A sum of squares for the transverse-field Ising model on a tree of five sites

Each site has a spin ½ with Pauli matrices X, Y, Z, and a string is a product of these. Enclose the lowest eigenvalue E₀ of
  (a) H = −Z₁Z₂ − Z₂Z₃ + 3Z₂Z₄ − Z₄Z₅ − 2X₁ − 5X₂ − 2X₃ − 5X₄ − 3X₅
  (b) H = Z₁Z₂ + Z₂Z₃ + Z₂Z₄ + Z₄Z₅ − X₁ − X₂ − X₃ − X₄ − X₅

Bounds are rounded outwards (lower ones down, upper ones up). Unless stated otherwise, percentages come from the rounded numbers as printed.

(a) Giving each term its own lowest eigenvalue, E₀ ≥ −23. The aim is to write the energy as a constant plus squares A†A, whose means cannot be negative. H is unchanged by the site permutation (1 3). Average the ground state over the group that this generates, and write ≃ between operators that then have equal means. Then H ≃ −2Z₁Z₂ + 3Z₂Z₄ − Z₄Z₅ − 4X₁ − 5X₂ − 5X₄ − 3X₅. In A†A, two strings with real coefficients leave a cross term only if they commute, and a relative factor i reverses that. Take
  A₁ = 3 + 8Z₂Z₄ − 7iY₂Z₄ − 2Z₃Z₄
    A₁†A₁ = 126 + 48Z₂Z₄ − 12Z₃Z₄ − 112X₂ − 32Z₂Z₃ ≃ 126 + 48Z₂Z₄ − 12Z₁Z₄ − 112X₂ − 32Z₁Z₂
  A₂ = 5 − 5X₁ − iY₁Z₂
    A₂†A₂ = 51 − 50X₁ − 10Z₁Z₂
  A₃ = 1 − 3Z₄Z₅ + 3iZ₄Y₅
    A₃†A₃ = 19 − 6Z₄Z₅ − 18X₅
  A₄ = 2Z₂ + Z₃ + 10Z₄ − 10iY₄
    A₄†A₄ = 205 + 4Z₂Z₃ + 40Z₂Z₄ + 20Z₃Z₄ − 200X₄ ≃ 205 + 4Z₁Z₂ + 40Z₂Z₄ + 20Z₁Z₄ − 200X₄
Let W = 5A₁†A₁ + 9A₂†A₂ + 20A₃†A₃ + 3A₄†A₄, and compare it with the energy term by term:
operator | coefficient in W | in 120H
Z₁Z₂ | 5·(−32) + 9·(−10) + 3·4 = −238 | −240
Z₂Z₄ | 5·48 + 3·40 = 360 | 360
Z₄Z₅ | 20·(−6) = −120 | −120
X₁ | 9·(−50) = −450 | −480
X₂ | 5·(−112) = −560 | −600
X₄ | 3·(−200) = −600 | −600
X₅ | 20·(−18) = −360 | −360
Z₁Z₄ | 5·(−12) + 3·20 = 0 | 0
1 | 5·126 + 9·51 + 20·19 + 3·205 = 2084 | 0
So 120H ≃ W − 2084 − 2Z₁Z₂ − 30X₁ − 40X₂. As ⟨W⟩ ≥ 0 and no string's mean exceeds 1 in size, E₀ ≥ (−2084 − 2 − 30 − 40)/120 = −539/30 ≥ −17.9667.

For an upper bound, take these blocks side by side (unnormalized, with Z = 1 on ↑):
  |↑⟩ + |↓⟩ on site 1, with ⟨X₁⟩ = 1, ⟨Z₁⟩ = 0
  4|↑↑↑⟩ + 6|↑↑↓⟩ + 4|↑↓↑⟩ + 5|↑↓↓⟩ + 5|↓↑↑⟩ + 4|↓↑↓⟩ + 6|↓↓↑⟩ + 4|↓↓↓⟩ on sites 2, 3 and 4, with ⟨X₂⟩ = ⟨X₄⟩ = 88/93, ⟨Z₂⟩ = ⟨Z₄⟩ = 0, ⟨X₃⟩ = 92/93, ⟨Z₂Z₃⟩ = 11/93, ⟨Z₂Z₄⟩ = −29/93
  |↑⟩ + |↓⟩ on site 5, with ⟨X₅⟩ = 1, ⟨Z₅⟩ = 0
A term's mean is the product of its parts' means in the blocks. This gives ⟨H⟩ = −11/93 + 3·(−29/93) − 2 − 5·(88/93) − 2·(92/93) − 5·(88/93) − 3 = −1627/93 ≤ −17.4946.

Hence −17.9667 ≤ E₀ ≤ −17.4946, a gap of 2.7% of the trial energy's depth below the spectrum's mean (at 0). Numerically (uncertified) E₀ ≈ −17.6612, so the lower bound has 65% of the slack. Of the unrounded lower bound's slack in the ground state, in shares rounded to add up, the squares in turn hold 41%, 2%, 20%, 24%, and the leftover terms 13%.

(b) Term by term, E₀ ≥ −9. Average as before. Then H ≃ 2Z₁Z₂ + Z₂Z₄ + Z₄Z₅ − 2X₁ − X₂ − X₄ − X₅. Take
  A₁ = 3X₂ − 2X₃ − 2iY₂Z₄
    A₁†A₁ = 17 − 12X₂X₃ + 12Z₂Z₄ ≃ 17 − 12X₁X₂ + 12Z₂Z₄
  A₂ = 4 + 2Z₁Z₂ − 2X₁ − X₂
    A₂² = 25 + 16Z₁Z₂ − 16X₁ − 8X₂ + 4X₁X₂
  A₃ = 3 + 2Z₂Z₄ − 3X₄ + iZ₄Y₅
    A₃†A₃ = 23 + 12Z₂Z₄ − 18X₄ − 6Y₄Y₅
  A₄ = 3Z₄ + 4Z₅ − iY₄ − 3iY₅
    A₄†A₄ = 35 + 24Z₄Z₅ − 6X₄ − 24X₅ + 6Y₄Y₅
Let W = A₁†A₁ + 3A₂² + A₃†A₃ + A₄†A₄:
operator | in W | in 24H
Z₁Z₂ | 3·16 = 48 | 48
Z₂Z₄ | 12 + 12 = 24 | 24
Z₄Z₅ | 24 | 24
X₁ | 3·(−16) = −48 | −48
X₂ | 3·(−8) = −24 | −24
X₄ | −18 − 6 = −24 | −24
X₅ | −24 | −24
X₁X₂ | −12 + 3·4 = 0 | 0
Y₄Y₅ | −6 + 6 = 0 | 0
1 | 17 + 3·25 + 23 + 35 = 150 | 0
So 24H ≃ W − 150. As ⟨W⟩ ≥ 0, E₀ ≥ −25/4 = −6.25.

For an upper bound, start from the state with X₁ = X₂ = X₃ = X₄ = X₅ = 1. With c = cos θ and s = sin θ, U = exp(iθG/2) has U†PU = cP + i·sPG if P anticommutes with G. Apply U in turn for
  G = Z₂Y₄, c₁ = 15/17, s₁ = −8/17
  G = Z₄Y₅, c₂ = 15/17, s₂ = −8/17
  G = Z₂Y₃, c₃ = 15/17, s₃ = −8/17
  G = Y₁Z₂, c₄ = 15/17, s₄ = −8/17
Only products of the fixed strings have nonzero means in the starting state, so ⟨Z₁Z₂⟩ = s₄ = −8/17, ⟨Z₂Z₃⟩ = s₃ = −8/17, ⟨Z₂Z₄⟩ = s₁ = −8/17, ⟨Z₄Z₅⟩ = s₂ = −8/17, ⟨X₁⟩ = c₄ = 15/17, ⟨X₂⟩ = c₁c₃c₄ = 3375/4913, ⟨X₃⟩ = c₃ = 15/17, ⟨X₄⟩ = c₁c₂ = 225/289, ⟨X₅⟩ = c₂ = 15/17. This gives ⟨H⟩ = −8/17 − 8/17 − 8/17 − 8/17 − 15/17 − 3375/4913 − 15/17 − 225/289 − 15/17 ≤ −5.9949.

Hence −6.25 ≤ E₀ ≤ −5.9949, a gap of 4.3% of the trial energy's depth below the spectrum's mean (at 0). Numerically E₀ ≈ −6.0471, so the lower bound has 80% of the slack. The squares hold 34%, 46%, 19%, 1%.